Two-mode Rabi model: which of two sectors lies lower

A doublet (σz = ±1, σ₊ = σ₋† = |↑⟩⟨↓|) couples to untruncated oscillators a and b. In units of a's quantum,
H = a†a + b†b + 1.5σz + 0.4(ab + a†b†)(σ₊ + σ₋).
E₁ is the lowest energy among the states that H connects to |0,0,↓⟩ (no quanta in a, none in b), and E₂ the same for |0,1,↓⟩. Enclose E₂ − E₁.

Bounds are rounded outwards (lower ones down, upper ones up), and pivots are rounded down. Gaps come from the printed numbers.

First sector. abσ₊ annihilates |0,0,↓⟩, and a†b†σ₊ and a†b†σ₋ alternately generate |0,0,↓⟩, |1,1,↑⟩, |2,2,↓⟩, |3,3,↑⟩, |4,4,↓⟩, …. In this chain d(n) = ⟨n|H|n⟩ and β(n) = ⟨n−1|H|n⟩², counting sites from 0.
|2j,2j,↓⟩: d(2j) = 2j + 2j − 1.5 = 4j − 1.5, β(2j) = 0.16(2j)².
|2j+1,2j+1,↑⟩: d(2j+1) = (2j+1) + (2j+1) + 1.5 = 4j + 3.5, β(2j+1) = 0.16(2j+1)².
Thus d = −1.5, 3.5, 2.5, 7.5, 6.5, 11.5, 10.5, 15.5, … and β = 0, 0.16, 0.64, 1.44, 2.56, 4, 5.76, 7.84, ….

Second sector. abσ₊ annihilates |0,1,↓⟩, and a†b†σ₊ and a†b†σ₋ alternately generate |0,1,↓⟩, |1,2,↑⟩, |2,3,↓⟩, |3,4,↑⟩, |4,5,↓⟩, ….
|2j,2j+1,↓⟩: d(2j) = 2j + (2j+1) − 1.5 = 4j − 0.5, β(2j) = 0.16(2j+1)(2j).
|2j+1,2j+2,↑⟩: d(2j+1) = (2j+1) + (2j+2) + 1.5 = 4j + 4.5, β(2j+1) = 0.16(2j+2)(2j+1).
Thus d = −0.5, 4.5, 3.5, 8.5, 7.5, 12.5, 11.5, 16.5, … and β = 0, 0.32, 0.96, 1.92, 3.2, 4.8, 6.72, 8.96, ….

In the first sector, ψ = (50, −4, 1) has Σψ² = 2517 and Σdψ² = −3750 + 56 + 2.5 = −3691.5, and the links subtract 2(200√0.16 + 4√0.64) ≥ 166.4, so ⟨H⟩ ≤ (−3691.5 − 166.4)/2517 ≤ −1.532. For any weight q > 0, a link can lower the energy by at most qψ(n)² + (β/q)ψ(n−1)², by a completed square. So H ≥ diag R, with R(n) = d(n) − q(n) − β(n+1)/q(n+1) and q(0) = 0. In the second sector, q(2j) = 1.25(2j+1) and q(2j+1) = 1.6(2j+2) give, for n ≥ 1,
R(2j) = 4j − 0.5 − 1.25(2j+1) − 0.1(2j+1) = 1.3j − 1.85,
R(2j+1) = 4j + 4.5 − 1.6(2j+2) − 0.128(2j+2) = 0.544j + 1.044.
Beyond site 3, R(n) ≥ R(4) = 0.75 ≥ x = −0.568, so there the pivots of H − x, eliminated inwards by p(n) = d(n) − x − β(n+1)/p(n+1), are at least q(n). From q(4) = 6.25, rounding down:
p(3): 9.068 − 3.2/6.25 → 8.556
p(2): 4.068 − 1.92/8.556 → 3.843
p(1): 5.068 − 0.96/3.843 → 4.818
p(0): 0.068 − 0.32/4.818 → 0.001
All are positive, so E₂ ≥ −0.568 > −1.532 ≥ E₁.

Conversely, for E₂, ψ = (50, −6, 1) has Σψ² = 2537 and Σdψ² = −1250 + 162 + 3.5 = −1084.5, and the links subtract 2(300√0.32 + 6√0.96) ≥ 351.1, so ⟨H⟩ ≤ (−1084.5 − 351.1)/2537 ≤ −0.565. For E₁, q(2j) = 1.6(2j) and q(2j+1) = 1.6(2j+1) give
R(2j) = 4j − 1.5 − 1.6(2j) − 0.1(2j+1) = 0.6j − 1.6,
R(2j+1) = 4j + 3.5 − 1.6(2j+1) − 0.1(2j+2) = 0.6j + 1.7.
Beyond site 3, R(n) ≥ R(4) = −0.4 ≥ x = −1.534, and from q(4) = 6.4:
p(3): 9.034 − 2.56/6.4 → 8.634
p(2): 4.034 − 1.44/8.634 → 3.867
p(1): 5.034 − 0.64/3.867 → 4.868
p(0): 0.034 − 0.16/4.868 → 0.001
Hence 0.964 ≤ E₂ − E₁ ≤ −0.565 + 1.534 = 0.969.

With more digits, and the two gaps' sum relative to the splitting of about 0.966:
last site kept | E₁ | E₂ | both gaps/splitting | decided | time
1 | [−1.5332, −1.5317] | [−0.5666, −0.5632] | 0.0051 | yes | 5 ms
2 | [−1.532912, −1.532826] | [−0.56651, −0.56625] | 3.6e-4 | yes | 7 ms
3 | [−1.5328723, −1.5328701] | [−0.566438, −0.566426] | 1.5e-5 | yes | 6 ms
So 0.966432 ≤ E₂ − E₁ ≤ 0.966447 from the last row, against 1 without the coupling. The last row's upper states have ⟨a†a⟩ ≈ 0.00729, ⟨b†b⟩ ≈ 0.00729 and ⟨σz⟩ ≈ −0.987, against ⟨a†a⟩ ≈ 0.0154, ⟨b†b⟩ ≈ 1.02 and ⟨σz⟩ ≈ −0.973 (uncertified).

With the couplings scaled by λ:
λ | E₂ − E₁
0.25 | [0.997, 0.998]
0.5 | [0.991, 0.992]
0.75 | [0.981, 0.982]
1 | [0.966, 0.967]
1.25 | [0.945, 0.946]
1.5 | [0.919, 0.920]
2 | [0.836, 0.837]